Low levels of a harmonic trap with a Gaussian plug, bounded by tangent power laws

In the continuum in three dimensions, H = −½∇² + V(r) (ħ = 1, unit mass), with V(r) = r²/2 + e^(−0.5r²). A level (n,ℓ) has n radial nodes and angular momentum ℓ. Bound (0,0), (0,1), (1,0), (0,2), (0,3), (2,0), (0,4), (1,3) and (3,0), with errors relative to each level's kinetic energy.

Bounds are rounded outwards (lower ones down, upper ones up). Errors and gaps come from the printed numbers.

Here V′ = r − r e^(−0.5r²) is positive, and V″ = 1 + (r² − 1)e^(−0.5r²). If V is a convex function of h(r), each tangent c + a h lies below V and bounds every level from below, by min–max. Concavity gives upper bounds. Any contact radius t is valid. The tables round the best t, and give the tangent's a and c, the level in the potential a h, and the bound that results. Errors are measured from the middle of the node count's intervals, in the last table.

For h = r², rV″ − V′ = r³e^(−0.5r²) is positive, so V is convex in h. Then a = 0.5 − 0.5e^(−0.5t²) and c = (1 + 0.5t²)e^(−0.5t²). The oscillator gives E ≥ c + M√(0.5a), with M = 4n + 2ℓ + 3. This is best where t³V′ = t⁴ − t⁴e^(−0.5t²) equals 0.25M².
level | M | t | a | c | level of a h | lower | error
(0,0) | 3 | 1.38 | 0.30705 | 0.7533 | 1.1755 | 1.928 | 14%
(0,1) | 5 | 1.69 | 0.380112 | 0.58219 | 2.17977 | 2.761 | 7.4%
(1,0) | 7 | 1.95 | 0.4253 | 0.433 | 3.228 | 3.66 | 10%
(0,2) | 7 | 1.95 | 0.42531 | 0.4334 | 3.2280 | 3.661 | 4.2%
(0,3) | 9 | 2.2 | 0.45554 | 0.3041 | 4.2953 | 4.599 | 2.6%
(2,0) | 11 | 2.4 | 0.4719 | 0.218 | 5.343 | 5.56 | 7.3%
(0,4) | 11 | 2.4 | 0.47193 | 0.2178 | 5.3434 | 5.561 | 1.6%
(1,3) | 13 | 2.6 | 0.48298 | 0.149 | 6.388 | 6.53 | 3.8%
(3,0) | 15 | 2.8 | 0.4901 | 0.098 | 7.425 | 7.52 | 5.3%

For h = r⁴, rV″ − 3V′ = (2r + r³)e^(−0.5r²) − 2r is negative, so V is concave in h. Then a = 0.25(1 − e^(−0.5t²))/t² and c = 0.25t² + (1 + 0.25t²)e^(−0.5t²). By scaling, E ≤ c + 0.5ε(2a)^(1/3), where ε is a node-count bound for −∇² + r⁴.
level | ε | t | a | c | level of a h | upper | error
(0,0) | 3.7997 | 1.45 | 0.077348 | 1.0588 | 1.0199 | 2.079 | 10%
(0,1) | 7.1085 | 1.75 | 0.063978 | 1.1475 | 1.7910 | 2.939 | 8.7%
(1,0) | 11.645 | 2 | 0.054042 | 1.271 | 2.774 | 4.05 | 13%
(0,2) | 10.843 | 2 | 0.05404 | 1.271 | 2.582 | 3.86 | 8.1%
(0,3) | 14.924 | 2.2 | 0.04706 | 1.407 | 3.394 | 4.81 | 7.3%
(2,0) | 21.239 | 2.5 | 0.03824 | 1.675 | 4.508 | 6.19 | 16%
(0,4) | 19.302 | 2.4 | 0.04097 | 1.577 | 4.192 | 5.77 | 6.3%
(1,3) | 25.472 | 2.7 | 0.03340 | 1.896 | 5.168 | 7.07 | 13%
(3,0) | 32.099 | 2.9 | 0.029283 | 2.149 | 6.233 | 8.39 | 18%

A validated node count gives the true levels. They are shown with the gap between the best bounds above, the uncertified kinetic energy and mean radius, and the local power 1 + rV″/V′ there:
level | E between | envelope gap | ⟨T⟩ | ⟨r⟩ | power
(0,0) | 2.0162 and 2.0163 | 24% | 0.624 | 1.25 | 3.32
(0,1) | 2.8426 and 2.8427 | 16% | 1.11 | 1.60 | 2.99
(1,0) | 3.831 and 3.832 | 24% | 1.65 | 1.73 | 2.86
(0,2) | 3.7292 and 3.7293 | 12% | 1.62 | 1.88 | 2.73
(0,3) | 4.6538 and 4.6539 | 9.9% | 2.14 | 2.12 | 2.53
(2,0) | 5.756 and 5.757 | 24% | 2.68 | 2.13 | 2.52
(0,4) | 5.6033 and 5.6034 | 7.9% | 2.66 | 2.33 | 2.39
(1,3) | 6.649 and 6.650 | 17% | 3.17 | 2.44 | 2.32
(3,0) | 7.715 and 7.716 | 24% | 3.69 | 2.48 | 2.30

Of the eight steps between these levels in order of energy, the envelopes prove (0,0) < (0,1), (0,1) < (0,2), (1,0) < (0,3), (0,3) < (0,4), (2,0) < (1,3) and (1,3) < (3,0). Convexity in r² itself (Baumgartner–Grosse–Martin) puts (1,0) above (0,2), in fact by 0.10.